Magnetization steps of spins 1/2 on a 15-site fragment of the triangular lattice

All 15 sites have spin s = 1/2. H = Σ J Sᵢ·Sⱼ over 24 bonds:
J = 1 on 1–2, 1–3, 2–3, 3–5, 3–6, 4–5, 4–8, 4–9, 5–6, 5–9, 5–10, 6–10, 7–8, 7–11, 8–9, 8–11, 9–10, 9–12, 10–12, 10–13, 12–13, 13–14, 13–15, 14–15
Bound the lowest energy E(S) of each total spin. With M the total Sᶻ, which M are provably the ground state's in H − hM?

Bounds on E(S) are rounded outwards (lower ones down, upper ones up), and the largest ε is rounded up. Gaps, steps and percentages come from the printed numbers.

The polarized state has E(15/2) = 24×0.25 = 6. A magnon Σ uᵢS⁻ᵢ lowers this by ε if εuᵢ = Σⱼ J sⱼ(uᵢ − uⱼ). Here Σⱼ J sⱼ is 1 on {1,2,7,11,14,15}, 2 on {3,8,13}, 1.5 on {4,6,12} and 2.5 on {5,9,10}, which leads to ε(ε − 1/2)(ε − 3/2)³(ε − 5/2)²(ε⁴ − 7ε³ + (31/2)ε² − (91/8)ε + 3/2)² = 0. The largest ε is the top root of ε⁴ − 7ε³ + (31/2)ε² − (91/8)ε + 3/2, just under 3.3329 (2-fold). Magnons are bosons whose hard cores and SᶻSᶻ repulsion (J > 0) only raise the energy, so E(15/2 − k) ≥ 6 − 3.3329k, and ε is the saturation field.

For S = 9/2, split H − 1.5M into solvable pieces, whose minima add up to a lower bound. S(A) sums the spins on the sites A, and a ⊗ b → c gives the sizes of two spins and of their sum. M′ is a piece's own M:
  S₄·S₅ − M′ is least at 1/2 ⊗ 1/2 → 0: −0.75 − 1×0 = −0.75; likewise S₆·S₁₀ and S₉·S₁₂
  0.5 S(1,2,3)² − 1.5M′ is least at spin 1/2: 0.5×0.75 − 1.5×(1/2) = −0.375; likewise S(7,8,11)² and S(13,14,15)²
  0.5 S(3,5,6)² is least at spin 1/2: 0.5×0.75 = 0.375; likewise S(4,8,9)² and S(10,12,13)²
  0.5 S(5,9,10)² − 0.5M′ is least at spin 1/2: 0.5×0.75 − 0.5×(1/2) = 0.125
The pieces' fields total 1.5 on 1, 2, 3, 7, 8, 11, 13, 14, 15; 1 on 4, 6, 12; 1 + 0.5 = 1.5 on 5, 9, 10. The field missing on single spins costs at most 3×0.5×(1/2) = 0.75. Subtract the squares' s(s+1) terms, 7.875. The sum is −3×0.75 − 3×0.375 + 3×0.375 + 0.125 − 0.75 − 7.875 = −10.75, so at M = S, E(S) ≥ −10.75 + 1.5S.

A moment bound minimizes ⟨H⟩ requiring only ⟨O†O⟩ ≥ 0 for spin polynomials O of a given degree (at degree 3, scalars and vectors on connected sites), and that S² acts as S(S+1) in the moments used. From degree 2 it also uses two facts about a sector's lowest state: ⟨[H, Sᵢ·Sⱼ×Sₖ]⟩ = 0, and ⟨[O, [H, O]]⟩ ≥ 0 for O = Σ c Sᵢ·Sⱼ. At S = 9/2 the sizes are 23 (<0.1 s), 630 (1 s) and 1478 (4 s) moments. Certified bounds on E(S), with the pieces retuned for each S:
S | multiplets | magnons ≥ | pieces ≥ | degree 1 ≥ | degree 2 ≥ | degree 3 ≥ | trial ≤
13/2 | 14 | 2.667 | 2.325 | −4.573 | 2.648 | 2.667 | 2.668
11/2 | 90 | −0.666 | −1.000 | −6.339 | −0.166 | −0.046 | −0.004
9/2 | 350 | −3.999 | −4.000 | −7.483 | −2.566 | −2.478 | −2.453
7/2 | 910 | −7.332 | −5.500 | −8.338 | −4.219 | −4.015 | −3.936
5/2 | 1638 | −10.665 | −6.500 | −8.966 | −5.254 | −5.057 | −4.920
3/2 | 2002 | −13.998 | −7.000 | −9.384 | −5.871 | −5.732 | −5.645
1/2 | 1430 | −17.331 | −7.000 | −9.616 | −6.179 | −6.100 | −6.091

Relative to the spectrum's width, about 6 + 6.091 = 12.091, the worst gaps to the trial energies are 93% for magnons (at S = 1/2), 13% for pieces (at S = 5/2), 60% for degree 1 (at S = 13/2), 2.8% for degree 2 (at S = 5/2) and 1.1% for degree 3 (at S = 5/2).

M = S is lowest wherever its trial energy − hS is below the lower bound − hS′ of every other spin S′. That proves these steps below saturation:
  M = 1/2 between h = 0 and −5.732 + 6.091 = 0.359
  M = 3/2 between h = −5.645 + 6.1 = 0.455 and −5.057 + 5.645 = 0.588
  M = 5/2 between h = −4.92 + 5.732 = 0.812 and −4.015 + 4.92 = 0.905
  M = 7/2 between h = −3.936 + 5.057 = 1.121 and −2.478 + 3.936 = 1.458
  M = 9/2 between h = −2.453 + 4.015 = 1.562 and −0.046 + 2.453 = 2.407
  M = 11/2 between h = −0.004 + 2.478 = 2.474 and 2.667 + 0.004 = 2.671
  M = 13/2 between h = 2.668 + 0.046 = 2.714 and 6 − 2.668 = 3.332
The widest of these, at 3/5 of the full M, spans 25% of the saturation field.